Is there a complete gap above band 1 of an oblique lattice with plane group p1?

An atom in the infinite continuum has H = −∇² + V with

V = 0.8 cos x − 0.4 cos y − 0.5 sin(x + y).

The coordinates are the phases bᵢ·r of the cell's reciprocal basis, so ∇² = ∂x² + 0.5∂x∂y + 1.25∂y², with energies in units of ħ²b₁²/2m. Reciprocal vectors G = (h, j) have integer entries, and |G|² = h² + 0.5hj + 1.25j². Bound Δ = min E₂(k) − max E₁(k), over the whole Brillouin zone of the primitive cell. Γ is the point k = 0.

Bounds are rounded outwards (lower ones down, upper ones up), and squared distances are rounded up. Percentages and bounds on Δ come from the printed numbers, unless marked “before rounding” or “by slope”.

Term by term V ≥ −(0.8×1 + 0.4×1 + 0.5×1) = −1.7, and subdividing the cell proves V ≥ v = −1.5. Treated as separate oscillators (uncertified), the wells give Δ ≈ 0.93.

well at (in units of π) | per primitive cell | V | curvatures κ | quanta √(2κ) | lowest level
(0.90, 1.78) | 1 | −1.49 | 0.433, 1.88 | 0.931, 1.94 | −0.05

Symmetry and time reversal leave 1/2 of the zone, a polygon with corners (5/38, −10/19), (−5/38, 10/19), (23/38, −8/19), (15/38, 8/19) and (15/38, −11/19), where |k|² ≤ 35/76. Plane waves up to a cutoff give upper bounds. On the rest H(k) ≥ d(G) = (|G| − |k|max)² − 1.5. If every d exceeds 0.8, subtracting Σ V|G⟩⟨G|V/(d − 0.8) over them (Schur) gives a lower matrix, whose levels below 0.8 are lower bounds at every k. Where a coarse search puts the edges, the two matrices give:

G² up to | waves | least d | E₁ at (1/2, −1/2) | E₂ at (0, 1/2)
4 | 11 | (√4.25 − 0.679)² − 1.5 ≈ 0.4 | ≤ −0.176, no lower bound | ≤ 0.219, no lower bound
7 | 23 | (√8.75 − 0.679)² − 1.5 ≈ 3.7 | [−0.2155, −0.2133] | [0.19457, 0.19536]
17 | 51 | (√18.25 − 0.679)² − 1.5 ≈ 11.4 | [−0.214275, −0.214269] | [0.194950, 0.194960]

With 51 waves, the symmetry points and corners show that Δ ≤ 0.195 + 0.215 = 0.41:

k | levels for V = 0 | E₁ | E₂
Γ | 0, 1 (×2) | [−0.378, −0.377] | [0.680, 0.681]
(1/2, 0) | 1/4 (×2) | [−0.337, −0.336] | [0.416, 0.417]
(0, 1/2) | 5/16 (×2) | [−0.247, −0.246] | [0.194, 0.195]
(1/2, −1/2) | 7/16 (×2) | [−0.215, −0.214] | [0.208, 0.209]
(5/38, −10/19) | 0.33 (×2) | [−0.242, −0.241] | [0.200, 0.201]
(23/38, −8/19) | 0.46 (×3) | [−0.227, −0.226] | [0.228, 0.229]

In between, use that H(k) − |k|² is affine in k. Cut the domain into six cells and freeze the lowest state of each centre. Its energy is at least E₁ and convex in k, so the corners prove E₁ ≤ −0.086:

corners | top Ritz value there
(0, 0), (−5/38, 10/19), (15/38, 8/19) | −0.284, −0.142, −0.100
(5/38, −10/19), (0, 0), (5/19, −1/19) | −0.099, −0.358, −0.325
(5/38, −10/19), (23/38, −8/19), (5/19, −1/19) | −0.108, −0.131, −0.295
(5/38, −10/19), (23/38, −8/19), (15/38, −11/19) | −0.174, −0.130, −0.211
(5/19, −1/19), (0, 0), (15/38, 8/19) | −0.344, −0.321, −0.086
(5/19, −1/19), (23/38, −8/19), (15/38, 8/19) | −0.320, −0.118, −0.113

For E₂, cut the domain afresh, and in each cell add to the lower matrix a large multiple of the projector on the centre's lowest state. That has rank one, so the least eigenvalue μ is still at most E₂. For any point c, μ − |k − c|² is concave in k, so its least value at the corners bounds the whole cell. With rounded entries this gives E₂ ≥ −0.062:

corners | μ there | c | squared distance to c | least difference
(0, 0), (−5/38, 10/19), (15/38, 8/19) | 0.674, 0.114, 0.225 | (0.02, 0.5) | 0.318, 0.022, 0.134 | 0.091
(5/38, −10/19), (0, 0), (5/19, −1/19) | 0.076, 0.666, 0.504 | (5/38, −10/19) | 0, 0.329, 0.329 | 0.076
(5/38, −10/19), (23/38, −8/19), (5/19, −1/19) | 0.137, 0.188, 0.494 | (0.32, −0.48) | 0.043, 0.095, 0.220 | 0.093
(5/38, −10/19), (23/38, −8/19), (15/38, −11/19) | 0.200, 0.225, 0.214 | (0.35, −0.48) | 0.056, 0.078, 0.013 | 0.144
(5/19, −1/19), (0, 0), (15/38, 8/19) | 0.509, 0.666, 0.191 | (0.39, 0.41) | 0.313, 0.443, 0.001 | 0.190
(5/19, −1/19), (23/38, −8/19), (15/38, 8/19) | 0.487, 0.141, 0.159 | (0.5, −0.01) | 0.064, 0.201, 0.221 | −0.062

Conversely, E₁ ≥ −0.214275 at (1/2, −1/2) and E₂ ≤ 0.194960 at (0, 1/2), so Δ ≤ 0.409235. The slack is the distance to that, as a share of its size. Now bisect the worst cell repeatedly, each half keeping its parent's bound if that is better. Here the corner values and distances aren't rounded. For comparison, the last column uses only that √(E + 1.5) has slope at most 1 in k, with at least as many cells.

cells | max E₁ ≤ | min E₂ ≥ | Δ ≥ | slack | time | Δ ≥, by slope
3 + 3 | 0.033 | −0.290 | −0.323 | 179% | 16 ms | −2.830
6 + 6 | −0.086 | −0.061 | 0.025 | 94% | 60 ms | −1.626
24 + 24 | −0.176 | 0.172 | 0.348 | 15% | 0.3 s | −0.480
100 + 100 | −0.21415 | 0.19490 | 0.40905 | 0.045% | 1.2 s | 0.083
400 + 100 | −0.214269 | 0.194905 | 0.409174 | 0.015% | 2.3 s | 0.299

So 0.409174 ≤ Δ ≤ 0.409235, and the gap is complete. Before rounding, the cutoff's uncertainty in the two levels behind the upper bound makes up 23% of this interval. Discarding the cells whose bounds rule them out puts the maximum within 0.012 of (1/2, −1/2) and the minimum within 0.17 of (0, 1/2), up to symmetry, so the gap is indirect. The oscillator estimate is about 2.3 times the gap.

The same proof at other depths gives:

V scaled by | max E₁ | min E₂ | Δ
0.25 | [0.355, 0.357] | [0.335, 0.337] | [−0.022, −0.018]
0.5 | [0.190, 0.191] | [0.319, 0.320] | [0.128, 0.130]
0.75 | [−0.004, −0.003] | [0.268, 0.270] | [0.271, 0.274]
1 | [−0.214275, −0.214269] | [0.194905, 0.194960] | [0.409174, 0.409235]

The gap opens between 0.25 and 0.5 times this depth.